Gap of a frustration-free condensate with 4 modes

N bosons with annihilators a, b, c, d have the Hamiltonian H/N, where H = B₁†B₁ + B₂†B₂ + 2B₃†B₃ + 2B₄†B₄ and
B₁ = ac − ad
B₂ = 4ac − b²
B₃ = bc − bd
B₄ = cd − d²
Bound the least nonzero level Δ as N → ∞.

All bounds are rounded outwards (lower ones down, upper ones up). The percentage width comes from the printed bounds.

H is a sum of positive terms hᵢⱼ, one for each pair of particles. On monomials in the creation operators it acts by differentiation, and is an integer matrix. It conserves n(b) + 2n(c) + 2n(d). Two particles: H = [[17,−1,−8], [−1,1,0], [−4,0,2]] on ac,ad,b²; H = [[2,−2], [−2,2]] on bc,bd; H = [[2,−4], [−2,4]] on cd,d²; and H = 0 on any other pair. So a pair term has norm at most 18.945.

Upper bounds. A condensate φ on which every B vanishes has zero energy. Move one boson to an eigenvector of the weighted sum of ∇B∇Bᵀ/|φ|². That state is an eigenstate of H/N up to an error of order 1/√N, so each nonzero eigenvalue x is at least Δ. A search for condensates with low x gave these examples. By amplitudes a:b:c:d,
1:0:0:0 has [[0,0,0,0], [0,0,0,0], [0,0,17,−1], [0,0,−1,1]], x²(x² − 18x + 16) = 0, so Δ ≤ 9 − √65 ≤ 0.937743.
0:0:1:0 has [[17,0,0,0], [0,2,0,0], [0,0,0,0], [0,0,0,2]], x(x − 2)²(x − 17) = 0, so Δ ≤ 2.
0:0:1:1 has [[8,0,0,0], [0,0,0,0], [0,0,1,−1], [0,0,−1,1]], x²(x − 2)(x − 8) = 0, so Δ ≤ 2.
36:12:1:1 has [[8,−48,288,0], [−48,288,−1728,0], [288,−1728,11161,−793], [0,0,−793,793]]/721, x²(519841x² − 8832250x + 8691280) = 0, so Δ ≤ 1.049.
1:2:1:1 has [[16,−16,16,0], [−16,16,−16,0], [16,−16,27,−11], [0,0,−11,11]]/7, x²(49x² − 490x + 880) = 0, so Δ ≤ (35 − √345)/7 ≤ 2.347.
1:4:4:4 has [[256,−128,64,0], [−128,64,−32,0], [64,−32,81,−65], [0,0,−65,65]]/49, x²(2401x² − 22834x + 42640) = 0, so Δ ≤ 2.553.

Lower bounds. H² sums products of pair terms that coincide (≥ 0), share one particle (T) or are disjoint (R ≥ 0). If T + tR ≥ κH for n particles and some fixed t, averaging over the n-subsets of N particles gives T + tR(n − 3)/(N − 3) ≥ κH(N − 2)/(n − 2). For large N the left side is at most H², so Δ ≥ κ/(n − 2). For n = 3, κ is the least generalized eigenvalue away from the zero mode. On the classes of connected states on which H acts:
a²c,a²d,ab²: H = [[34,−2,−8], [−2,2,0], [−8,0,2]], T = [[580,−36,−136], [−36,4,8], [−136,8,32]], κ² − 18κ + 16 = 0, κ = 9 − √65
abc,abd,b³: H = [[19,−3,−24], [−3,3,0], [−4,0,6]], T = [[136,−40,−144], [−40,8,48], [−24,8,24]], (3κ + 4)(κ − 8) = 0, κ = −4/3
ac²,acd,ad²,b²c,b²d: H = [[34,−1,0,−8,0], [−2,20,−6,0,−8], [0,−3,6,0,0], [−8,0,0,6,−4], [0,−4,0,−4,6]], T = [[578,−36,6,−168,40], [−72,116,−96,40,−56], [6,−48,26,0,16], [−168,20,0,64,−32], [40,−28,16,−32,32]], 111κ⁴ − 3040κ³ + 19316κ² + 2912κ − 149760 = 0, κ = −2.399
bc²,bcd,bd²: H = [[4,−2,0], [−4,6,−8], [0,−4,8]], T = [[8,−12,16], [−24,48,−72], [16,−36,56]], κ² − 9κ + 6 = 0, κ = (9 − √57)/2
c²d,cd²,d³: H = [[4,−4,0], [−4,8,−12], [0,−4,12]], T = [[8,−24,48], [−24,80,−168], [16,−56,120]], κ² − 12κ + 4 = 0, κ = 6 − 4√2
That proves nothing.
For n = 4, t = 1, κ is the least generalized eigenvalue away from the zero mode. On the worst classes of connected states on which H acts:
a²bc,a²bd,ab³: H = [[36,−4,−24], [−4,4,0], [−8,0,6]], T + R = [[852,−116,−552], [−116,20,72], [−184,24,120]], κ² − 25κ + 28 = 0, κ = (25 − 3√57)/2
a²c²,a²cd,a²d²,ab²c,ab²d,b⁴: H = [[68,−2,0,−8,0,0], [−4,38,−8,0,−8,0], [0,−4,8,0,0,0], [−16,0,0,23,−5,−48], [0,−8,0,−5,7,0], [0,0,0,−4,0,12]], T + R = [[3472,−176,16,−576,56,384], [−352,888,−272,64,−208,0], [16,−136,64,0,24,0], [−1152,64,0,500,−116,−768], [112,−208,48,−116,84,192], [64,0,0,−64,16,120]], 23κ⁵ − 2172κ⁴ + 61978κ³ − 620908κ² + 1585536κ − 390720 = 0, κ = 0.2753
abc²,abcd,abd²,b³c,b³d: H = [[38,−3,0,−24,0], [−6,24,−10,0,−24], [0,−5,10,0,0], [−8,0,0,12,−6], [0,−4,0,−6,12]], T + R = [[994,−160,30,−744,216], [−320,388,−264,264,−408], [30,−132,106,0,96], [−248,44,0,240,−120], [72,−68,32,−120,144]], 125κ⁴ − 6740κ³ + 108732κ² − 533184κ + 130624 = 0, κ = 0.2584
ac³,ac²d,acd²,ad³,b²c²,b²cd,b²d²: H = [[51,−1,0,0,−8,0,0], [−3,39,−6,0,0,−8,0], [0,−6,27,−15,0,0,−8], [0,0,−5,15,0,0,0], [−12,0,0,0,10,−4,0], [0,−8,0,0,−8,12,−12], [0,0,−4,0,0,−6,14]], T + R = [[1734,−72,6,0,−336,40,0], [−216,954,−336,90,80,−256,144], [18,−336,498,−504,0,88,−176], [0,30,−168,222,0,0,32], [−504,40,0,0,160,−72,48], [120,−256,88,0,−144,232,−256], [0,72,−88,48,48,−128,208]], κ = 0.7406
c³d,c²d²,cd³,d⁴: H = [[6,−4,0,0], [−6,12,−12,0], [0,−8,18,−24], [0,0,−6,24]], T + R = [[24,−48,48,0], [−72,192,−288,288], [48,−192,456,−864], [0,48,−216,576]], (κ − 12)(κ² − 30κ + 24) = 0, κ = 15 − √201
So Δ ≥ 0.129.

Lower bounds on Δ as n grows. Knabe's version uses only the n-particle gap ε and the pair term's norm, and the other columns are κ/(n − 2):
n | largest matrix | gap ε of H ≥ | Knabe (ε − 18.945)/(n − 2) | t = 0 | t = 1 | t = 100 | seconds
3 | 5 | 2 | none | fails (≈ −2.4) | fails (≈ −2.4) | fails (≈ −2.4) | 0.02
4 | 7 | 2.94 | none | fails (≈ −0.79) | 0.129 | 0.587 | 0.05
5 | 9 | 3.879 | none | 0.150 | 0.479 | 0.867 | 0.08
7 | 15 | 5.755 | none | 0.343 | 0.613 | 0.937742 | 0.1
10 | 26 | 8.569 | none | 0.343 | 0.809 | 0.937742 | 0.2
15 | 51 | 13.25 | none | 0.343 | 0.937742 | 0.937742 | 0.4
25 | 126 | 22.63 | 0.160 | 0.343 | 0.937742 | 0.937742 | 1

So 0.937742 ≤ Δ ≤ 0.937743, a width of under 0.001% of the upper bound. A worst state (uncertified) at n = 25, t = 100 has mean composition 96:≈0:≈0:4%, against 100:0:0:0% for the best condensate above.